The first gap of the optical superlattice −4 cos 6x + 8 cos 8x

An atom on the infinite line has H = −d²/dx² + V with V = −4 cos 6x + 8 cos 8x, of period π, in recoil units. Bound the gap between bands 1 and 2.

Bounds are rounded outwards (lower ones down, upper ones up). Percentages, and bounds on the gap for this V, come from the printed numbers.

V is even, so by Floquet theory gap n lies between the levels aₙ and bₙ that grow out of cos nx and sin nx. Here they are a₁ and b₁, of antiperiod π. Subdividing the period proves V ≥ v = −11.1, against −12 from the amplitudes alone.

a₁ is the lowest level among cos x, cos 3x, cos 5x, …, where
V cos x = −2 cos 5x + 2 cos 7x + 4 cos 9x
V cos 3x = −2 cos 3x + 4 cos 5x − 2 cos 9x + 4 cos 11x
V cos 5x = −2 cos x + 4 cos 3x − 2 cos 11x + 4 cos 13x
V cos 7x = 2 cos x − 2 cos 13x + 4 cos 15x
V cos 9x = 4 cos x − 2 cos 3x − 2 cos 15x + 4 cos 17x
Twice the mean of f(H − E)g, for f and g up to cos 9x, is the matrix

  [1 − E, 0, −2, 2, 4]
  [0, 7 − E, 4, 0, −2]
  [−2, 4, 25 − E, 0, 0]
  [2, 0, 0, 49 − E, 0]
  [4, −2, 0, 0, 81 − E]

At E = 0.5238 its pivots in Gaussian elimination (exact in sign) are 0.476, 6.48, 13.6, 34.9 and −0.0111. As one is negative, min–max gives a₁ < 0.5238. On the omitted waves H − E ≥ q² + v − E, where q ≥ 11 is the wave number. So the Schur complement is at least the matrix minus Σ uuᵀ/(q² + v − E), with u each wave's column of couplings. For the lower bound take E = 0.5201:

omitted | u | denominator
cos 11x | (0, 4, −2, 0, 0) | 121 − 11.1 − 0.5201 = 109.3799
cos 13x | (0, 0, 4, −2, 0) | 169 − 11.1 − 0.5201 = 157.3799
cos 15x | (0, 0, 0, 4, −2) | 225 − 11.1 − 0.5201 = 213.3799
cos 17x | (0, 0, 0, 0, 4) | 289 − 11.1 − 0.5201 = 277.3799

The entries that change are
(2, 2): 6.4799 − 16/109.3799 ≈ 6.333621
(2, 3): 4 + 8/109.3799 ≈ 4.073140
(3, 3): 24.4799 − 4/109.3799 − 16/157.3799 ≈ 24.341665
(3, 4): 0 + 8/157.3799 ≈ 0.050832
(4, 4): 48.4799 − 4/157.3799 − 16/213.3799 ≈ 48.379500
(4, 5): 0 + 8/213.3799 ≈ 0.037492
(5, 5): 80.4799 − 4/213.3799 − 16/277.3799 ≈ 80.403471

The pivots become 0.480, 6.33, 13.4, 34.8 and 0.00388. As none is negative, a₁ ≥ 0.5201.

b₁ is the lowest level among sin x, sin 3x, sin 5x, …, where
V sin x = 2 sin 5x − 6 sin 7x + 4 sin 9x
V sin 3x = 2 sin 3x − 4 sin 5x − 2 sin 9x + 4 sin 11x
V sin 5x = 2 sin x − 4 sin 3x − 2 sin 11x + 4 sin 13x
V sin 7x = −6 sin x − 2 sin 13x + 4 sin 15x
V sin 9x = 4 sin x − 2 sin 3x − 2 sin 15x + 4 sin 17x
Up to sin 9x the matrix is

  [1 − E, 0, 2, −6, 4]
  [0, 11 − E, −4, 0, −2]
  [2, −4, 25 − E, 0, 0]
  [−6, 0, 0, 49 − E, 0]
  [4, −2, 0, 0, 81 − E]

At E = −0.1064 its pivots are 1.11, 11.1, 20.1, 10.7 and −0.00252. As one is negative, b₁ < −0.1064. For the lower bound take E = −0.1103:

omitted | u | denominator
sin 11x | (0, 4, −2, 0, 0) | 121 − 11.1 + 0.1103 = 110.0103
sin 13x | (0, 0, 4, −2, 0) | 169 − 11.1 + 0.1103 = 158.0103
sin 15x | (0, 0, 0, 4, −2) | 225 − 11.1 + 0.1103 = 214.0103
sin 17x | (0, 0, 0, 0, 4) | 289 − 11.1 + 0.1103 = 278.0103

The entries that change are
(2, 2): 11.1103 − 16/110.0103 ≈ 10.964859
(2, 3): −4 + 8/110.0103 ≈ −3.927280
(3, 3): 25.1103 − 4/110.0103 − 16/158.0103 ≈ 24.972681
(3, 4): 0 + 8/158.0103 ≈ 0.050630
(4, 4): 49.1103 − 4/158.0103 − 16/214.0103 ≈ 49.010222
(4, 5): 0 + 8/214.0103 ≈ 0.037381
(5, 5): 81.1103 − 4/214.0103 − 16/278.0103 ≈ 81.034057

The pivots become 1.11, 11.0, 20.0, 10.7 and 0.00720. As none is negative, b₁ ≥ −0.1103.

So 0.6265 ≤ a₁ − b₁ ≤ 0.6341. With other numbers of waves in each sector:

waves | b₁ | a₁ | uncertainty/gap | time
1 | [−2.2, 1.1] | [−2.2, 1.1] | 1047% | 2 ms
2 | [−0.5, 1.1] | [0.27, 1.01] | 371% | 2 ms
3 | [−0.4, 0.9] | [0.46, 0.82] | 263% | 2 ms
4 | [−0.15, 0.10] | [0.48, 0.74] | 81% | 2 ms
5 | [−0.1103, −0.1064] | [0.5201, 0.5238] | 1.2% | 2 ms
6 | [−0.1103, −0.1064] | [0.5203, 0.5219] | 0.87% | 3 ms
7 | [−0.1102, −0.1084] | [0.52039, 0.52058] | 0.32% | 2 ms
8 | [−0.11007, −0.10991] | [0.52039, 0.52056] | 0.052% | 3 ms
9 | [−0.1100576, −0.1100563] | [0.5203978, 0.5203996] | 0.00049% | 3 ms

The gap therefore lies in [0.6304541, 0.6304572]. Against a₁ ≈ 0.520398 (from a more precise calculation), the upper bound from five waves, 0.523771, is 0.003373 too high and the lower one, 0.520110, is 0.000288 too low. Using the smallest denominator throughout would leave it 0.001127 too low. Aronszajn's projection of V − v on the same waves leaves it 0.000144 too low.

A band's Wannier function is centred on x = 0 if its two edges have the same parity, and on π/2 otherwise (Kohn, Zak). Certified with up to 24 waves, and rounded outwards:

band | bottom | top | centre
1 | a₀ ≥ −0.78 | b₁ ≤ −0.11 | π/2
2 | a₁ ≥ 0.52 | b₂ ≤ 2.81 | π/2
3 | a₂ ≥ 3.13 | a₃ ≤ 5.99 | 0

Changing one amplitude:

amplitude of cos 8x | a₁ − b₁
−8 | [−0.658, −0.657]
0 | 0, as the period shortens
4 | [0.324, 0.325]
8 | [0.630, 0.631]
16 | [1.14, 1.15]
24 | [1.46, 1.47]